Quantum Max Cut on a 3×3 grid, with weights

On 9 qubits, hᵢⱼ = (1 − SWAPᵢⱼ)/2 projects on a singlet. Bound the top eigenvalue λ of Σ w hᵢⱼ over the 12 edges:
w = 3 on 2–3, 4–7, 5–6, 5–8, 6–9, 8–9
w = 2 on 3–6, 7–8
w = 1 on 1–2, 1–4, 2–5, 4–5

Bounds are rounded outwards (lower ones down, upper ones up). Percentages come from the printed bounds, and the share of λ that the matching achieves is rounded down.

Any state's score bounds λ from below. A maximum cut, {1,3,5,7,9} | {2,4,6,8}, takes every edge, and scores 26/2 as a product state. Singlets on the matching 2–3, 4–7, 5–8, 6–9 leave 1/4 on the other edges, and score 12 + 14/4 = 15.5.

From above, a star of d edges has Σh ≤ (d+1)/2, so the positive parts of 2⟨h⟩ − 1 form a fractional matching. Its dual, yᵢ + yⱼ ≥ w with y = 3 on {4}, 2 on {3,6,8} and 1 on {2,5,9} (0 elsewhere), gives λ ≤ (26 + 12)/2 = 19.

Squares of Hermitian operators are nonnegative, and expand by h² = h and {hᵢⱼ, hᵢₖ} = (hᵢⱼ + hᵢₖ − hⱼₖ)/2. Images are under (2 4)(3 7)(6 8).
  (4 − (h₁₂ + h₂₅) − 3h₂₃)² = 16 − 5(h₁₂ + h₂₅) − 12h₂₃ − 1.5(h₁₃ + h₃₅) − 0.5h₁₅, weight 62, 2 images
  (6 − 5h₂₃ − 2h₃₆)² = 36 − 30h₂₃ − 15h₃₆ − 5h₂₆, weight 6, 2 images
  (7 − 2h₃₆ − 4(h₅₆ + h₆₉))² = 49 − 16h₃₆ − 28(h₅₆ + h₆₉) − 4(h₃₅ + h₃₉) − 8h₅₉, weight 33, 2 images
The weighted sum is ≥ 0, with constant 2×62×16 + 2×6×36 + 2×33×49 = 5650. Dropping non-edges, each coefficient of −h should reach 309w:
  1–2, 1–4: 62×5 = 310
  2–3, 4–7: 62×12 + 6×30 = 924, short by 3 each
  2–5, 4–5: 62×5 = 310
  3–6, 7–8: 6×15 + 33×16 = 618
  5–6, 5–8: 33×28 = 924, short by 3 each
  6–9, 8–9: 33×28 = 924, short by 3 each
Since h ≤ 1, λ ≤ (5650 + 18)/309 < 18.3431.

Diagonalization certifies 17.69926 ≤ λ ≤ 17.69927. Measured from the lower end, the stars are 7.3% off and these squares 3.6%. At level k of a hierarchy, a semidefinite program finds the best sum of squares of degree-k polynomials in Paulis or swaps:
  Pauli level 1 (21 moments): λ ≤ 26.0001, 47% off
  swap level 1 (219 moments): λ ≤ 17.7698, 0.40% off
  Pauli level 2 (219 moments, 0.2 s): λ ≤ 17.7158, 0.093% off
  swap level 1 plus products of two edges (591 moments, 0.8 s): λ ≤ 17.69927, <0.001% off

Uncertified ⟨h⟩ at swap level 1 (in brackets, the top eigenstate), for one edge of each symmetry class: 0.46 (0.43) on 1–2, 0.91 (0.92) on 2–3, 0.44 (0.43) on 2–5, 0.48 (0.46) on 3–6, 0.71 (0.71) on 5–6, 0.73 (0.73) on 6–9. The relaxation puts 12.005 on the 36 pairs within {1…9}, where a total spin ≥ 1/2 allows (9 − 1)(9 + 3)/8 = 12. That constraint alone gives 17.7688, closing 1% of the gap.

Total spin 9/2 scores 0. For each lower total spin S, the top eigenvalue, and its bound from swap level 1 with ⟨hS²⟩ = S(S+1)⟨h⟩ imposed:
  S = 7/2, irrep [8,1], dimension 9 − 1 = 8: 7.016; bound 7.017
  S = 5/2, irrep [7,2], dimension 36 − 9 = 27: 11.700; bound 11.990
  S = 3/2, irrep [6,3], dimension 84 − 36 = 48: 15.229; bound 15.735
  S = 1/2, irrep [5,4], dimension 126 − 84 = 42: 17.699; bound 17.768
Only S = 1/2 has a bound reaching λ.

By the printed squares alone, the matching achieves 15.5/18.3431 ≥ 84.5% of λ.